The first gap of the optical superlattice 1.5 cos 2x − 1.5 cos 4x

An atom on the infinite line has H = −d²/dx² + V with V = 1.5 cos 2x − 1.5 cos 4x, of period π, in recoil units. Bound the gap between bands 1 and 2.

Bounds are rounded outwards (lower ones down, upper ones up). Percentages, and bounds on the gap for this V, come from the printed numbers.

V is even, so by Floquet theory gap n lies between the levels aₙ and bₙ that grow out of cos nx and sin nx. Here they are a₁ and b₁, of antiperiod π. Adding the amplitudes gives V ≥ v = −3.

a₁ is the lowest level among cos x, cos 3x, cos 5x, …, where
V cos x = 0.75 cos x − 0.75 cos 5x
V cos 3x = 0.75 cos 5x − 0.75 cos 7x
V cos 5x = −0.75 cos x + 0.75 cos 3x + 0.75 cos 7x − 0.75 cos 9x
Twice the mean of f(H − E)g, for f and g up to cos 5x, is the matrix

  [1.75 − E, 0, −0.75]
  [0, 9 − E, 0.75]
  [−0.75, 0.75, 25 − E]

At E = 1.726 its pivots in Gaussian elimination (exact in sign) are 0.0240, 7.27 and −0.241. As one is negative, min–max gives a₁ < 1.726. On the omitted waves H − E ≥ q² + v − E, where q ≥ 7 is the wave number. So the Schur complement is at least the matrix minus Σ uuᵀ/(q² + v − E), with u each wave's column of couplings. For the lower bound take E = 1.725:

omitted | u | denominator
cos 7x | (0, −0.75, 0.75) | 49 − 3 − 1.725 = 44.275
cos 9x | (0, 0, −0.75) | 81 − 3 − 1.725 = 76.275

The entries that change are
(2, 2): 7.275 − 0.5625/44.275 ≈ 7.2623
(2, 3): 0.75 + 0.5625/44.275 ≈ 0.7627
(3, 3): 23.275 − 0.5625/44.275 − 0.5625/76.275 ≈ 23.2549

The pivots become 0.0250, 7.26 and 0.675. As none is negative, a₁ ≥ 1.725.

b₁ is the lowest level among sin x, sin 3x, sin 5x, …, where
V sin x = −0.75 sin x + 1.5 sin 3x − 0.75 sin 5x
V sin 3x = 1.5 sin x + 0.75 sin 5x − 0.75 sin 7x
V sin 5x = −0.75 sin x + 0.75 sin 3x + 0.75 sin 7x − 0.75 sin 9x
Up to sin 5x the matrix is

  [0.25 − E, 1.5, −0.75]
  [1.5, 9 − E, 0.75]
  [−0.75, 0.75, 25 − E]

At E = −0.029 its pivots are 0.279, 0.964 and −0.699. As one is negative, b₁ < −0.029. For the lower bound take E = −0.031:

omitted | u | denominator
sin 7x | (0, −0.75, 0.75) | 49 − 3 + 0.031 = 46.031
sin 9x | (0, 0, −0.75) | 81 − 3 + 0.031 = 78.031

The entries that change are
(2, 2): 9.031 − 0.5625/46.031 ≈ 9.01878
(2, 3): 0.75 + 0.5625/46.031 ≈ 0.76222
(3, 3): 25.031 − 0.5625/46.031 − 0.5625/78.031 ≈ 25.01157

The pivots become 0.281, 1.01 and 0.559. As none is negative, b₁ ≥ −0.031.

So 1.754 ≤ a₁ − b₁ ≤ 1.757. With other numbers of waves in each sector:

waves | b₁ | a₁ | uncertainty/gap | time
1 | [−0.15, 0.26] | [1.722, 1.751] | 25% | 4 ms
2 | [−0.035, 0.001] | [1.722, 1.751] | 3.7% | 6 ms
3 | [−0.03032, −0.02981] | [1.725727, 1.725752] | 0.030% | 5 ms
4 | [−0.030286, −0.030275] | [1.7257279, 1.7257360] | 0.0011% | 2 ms
5 | [−0.03028519, −0.03028512] | [1.72572825, 1.72572826] | 4.6×10⁻⁶% | 2 ms

The gap therefore lies in [1.75601337, 1.75601345]. Against a₁ ≈ 1.725728250 (from a more precise calculation), the upper bound from three waves, 1.725751093, is 0.000022843 too high and the lower one, 1.725727195, is 0.000001055 too low. Using the smallest denominator throughout would leave it 0.000006633 too low. Aronszajn's projection of V − v on the same waves leaves it 0.000000746 too low.

A band's Wannier function is centred on x = 0 if its two edges have the same parity, and on π/2 otherwise (Kohn, Zak). Certified with up to 24 waves, and rounded outwards:

band | bottom | top | centre
1 | a₀ ≥ −0.42 | b₁ ≤ −0.03 | π/2
2 | a₁ ≥ 1.72 | a₂ ≤ 3.54 | 0
3 | b₂ ≥ 4.67 | a₃ ≤ 8.95 | π/2

Changing one amplitude:

amplitude of cos 4x | a₁ − b₁
1.5 | [1.20, 1.21]
0 | [1.48, 1.49]
−0.75 | [1.62, 1.63]
−1.5 | [1.75, 1.76]
−3 | [1.99, 2.00]
−4.5 | [2.17, 2.18]